Temple and Schur bounds for Cu₂Ni₂ as a butterfly

Sites 1, 2 are Cu²⁺ (s = 1/2); sites 3, 4 are Ni²⁺ (s = 1). H = Σ J Sᵢ·Sⱼ over 5 bonds (model values, cm⁻¹):
J = 40 on 1–4, 2–4
J = 36 on 1–3, 2–3
J = 20 on 1–2
Bound E(S), the lowest energy of total spin S, and find the ground state's spin.

Bounds are rounded outwards (lower ones down, upper ones up), and the squared elements w and the terms of Schur's sum are rounded up. Errors and differences come from the printed numbers.

With S(…) summing spins, H is H₀ = 20 S₁·S₂ + 36 S(1,2)·S(3,4) plus V = 4 S₁·S₄ + 4 S₂·S₄. If S(1,2) and S(3,4) have spins a and b, H₀ has Kambe's levels ε = −8 a(a+1) − 18 b(b+1) + 18 S(S+1) − 15. Piece by piece,
  4 S₄·S(1,2) ≥ −4×1×(1 + 1) = −8
So V ≥ −8.

By Weyl, a sector's nth level is at least its nth ε − 8; ρ is this bound for n = 2. Its first Kambe state has ⟨H⟩ = η ≥ E, where each bond of V adds J × projection factors × the dot product of the groups it joins. V's squared elements w to other states follow from 6j symbols, and only nonzero ones are listed. Temple gives E ≥ η − Σw/(ρ − η) if η < ρ. The Schur complement gives E ≥ L if L < ρ and Σ w/(ε − 8 − L) ≤ η − L.

S = 1, 4 multiplets: (a, b) = (1, 2) at ε = −103, (1, 1) at −31, (0, 1) at −15, (1, 0) at 5.
  η = −103 + 4×(1/2)×(1/2)×(−3) + 4×(1/2)×(1/2)×(−3) = −109, and ρ = −39.
  To (1, 1) at −31: w = (4 + 4)²×5/48 < 6.667
  Temple: E ≥ −109 − 6.667/70 ≥ −109.0953.
  Schur: L = −109.0952 works, as 6.667/70.0952 ≤ 0.09512 ≤ 0.0952.

S = 0, 2 multiplets: (a, b) = (1, 1) at ε = −67, (0, 0) at −15.
  η = −67 + 4×(1/2)×(1/2)×(−2) + 4×(1/2)×(1/2)×(−2) = −71, and ρ = −23.
  Every w vanishes, so E = η.

Diagonalization certifies −109.087834 ≤ E(1) ≤ −109.087833. Errors from that upper end, relative to η − E ≈ −109 + 109.087833 = 0.087833, with Schur and Ritz keeping the lowest Kambe states exactly:
  Weyl: ≥ −111 (2177%)
  Temple: ≥ −109.0953 (8.5%)
  1 state: ≥ −109.0952 (8.4%), ≤ −109 (100%)
  2 to 3 states: ≥ −109.087851 (0.020%), ≤ −109.08761 (0.25%)
Second-order perturbation theory, −109 − 6.667/72 ≈ −109.0926, is too low by 5.4% of η − E.

For other spins Weyl gives E(2) ≥ −39 from (1, 2), E(3) ≥ 69 from (1, 2). So S = 1 is lowest, by between −71 + 109.087833 = 38.087833 and −71 + 109.087834 = 38.087834 cm⁻¹.